Bazley's bounds for two electrons on a sphere

Two electrons on the surface of a sphere in ℝ³ have H = −½(∇₁² + ∇₂²) + V, with V = 1/r along the chord r, for unit radius. For a radius of 1 bohr the energy is E hartree. E is the third level of symmetry ¹Fᵉ, whose states are functions of r times (ζ₁z₂ − ζ₂z₁)(ζ₁² − ζ₂²), with ζ = x + iy.

Bounds are rounded outwards (lower ones down, upper ones up). Gaps and other percentages come from the printed numbers.

Write the state as f(r) times the free state with orbital momenta 1 and 3. On f, H = 7 + K + V, and means ⟨…⟩ have the weight r⁵(4 − r²)² on [0, 2]. Here Krᵏ = ¼k(k + 10) rᵏ − k(k + 4) rᵏ⁻², so Kr² = −12 + 6r² and Kr⁴ = −32r² + 14r⁴. ⟨Krᵏ⟩ = 0 and ⟨r⟩ = 320/231 give ⟨r²⟩ = 2, ⟨r³⟩ = 1280/429, ⟨r⁴⟩ = 32/7, ⟨r⁵⟩ = 1024/143, ⟨r⁶⟩ = 80/7, ⟨r⁷⟩ = 4096/221, ⟨r⁸⟩ = 640/21 and ⟨r⁹⟩ = 16384/323.

K has eigenfunctions f₀ = 1, f₁ = 1 − (1/2)r² and f₂ = 1 − (7/6)r² + (7/24)r⁴, at 0, 6 and 14, and ⟨f₁²⟩ = ⟨1 − r² + (1/4)r⁴⟩ = 1 − 2 + 8/7 = 1/7 and ⟨f₂²⟩ = ⟨1 − (7/3)r² + (35/18)r⁴ − (49/72)r⁶ + (49/576)r⁸⟩ = 1 − 14/3 + 80/9 − 70/9 + 70/27 = 1/27. If P projects on the first n, Schwarz's inequality gives Bazley's V ≥ P(PV⁻¹P)⁻¹P. K plus this smaller operator is an n × n matrix with all other levels untouched, so its levels are lower bounds. V⁻¹ = r needs
⟨f₀|r|f₀⟩ = ⟨r⟩ = 320/231
⟨f₀|r|f₁⟩ = ⟨r − (1/2)r³⟩ = 320/231 − 640/429 = −320/3003
⟨f₁|r|f₁⟩ = ⟨r − r³ + (1/4)r⁵⟩ = 320/231 − 1280/429 + 256/143 = 192/1001
⟨f₀|r|f₂⟩ = ⟨r − (7/6)r³ + (7/24)r⁵⟩ = 320/231 − 4480/1287 + 896/429 = −64/9009
⟨f₁|r|f₂⟩ = ⟨r − (5/3)r³ + (7/8)r⁵ − (7/48)r⁷⟩ = 320/231 − 6400/1287 + 896/143 − 1792/663 = −3776/153153
⟨f₂|r|f₂⟩ = ⟨r − (7/3)r³ + (35/18)r⁵ − (49/72)r⁷ + (49/576)r⁹⟩ = 320/231 − 8960/1287 + 17920/1287 − 25088/1989 + 12544/2907 = 142400/2909907.
Normalized, V⁻¹ ≈ [[1.385, −0.2819, −0.03691], [−0.2819, 1.343, −0.3390], [−0.03691, −0.3390, 1.321]], which is inverted before rounding.
For n = 3, inverting and adding K gives [[0.760, 0.176, 0.066], [0.176, 6.837, 0.220], [0.066, 0.220, 14.815]], with third eigenvalue 14.821 < 24, so E − 7 ≥ 14.821.

Rayleigh–Ritz in the same functions gives upper bounds. Here are the bounds on E − 7, with gaps relative to V's shift of this level, about 0.928.
n | lower | upper | gap
3 | 14.821 | 14.942 | 13%
4 | 14.897 | 14.930 | 3.6%
8 | 14.9261 | 14.9280 | 0.20%
16 | 14.927830 | 14.927916 | 0.0093%
32 | 14.9279113 | 14.9279148 | 0.00038%
The last step divides the gap by 0.0093/0.00038 ≈ 24 ≈ 2^4.6, and 99% of the rest is the lower bound's, measured from the middle of the final enclosure. Even functions miss the cusp f′(0)/f(0) = 1/5. Inner projections and Rayleigh–Ritz on 8 powers of r, odd ones included (30 ms), give 14.92791477508 ≤ E − 7 ≤ 14.92791477519. Altogether 21.92791477508 ≤ E ≤ 21.92791477519.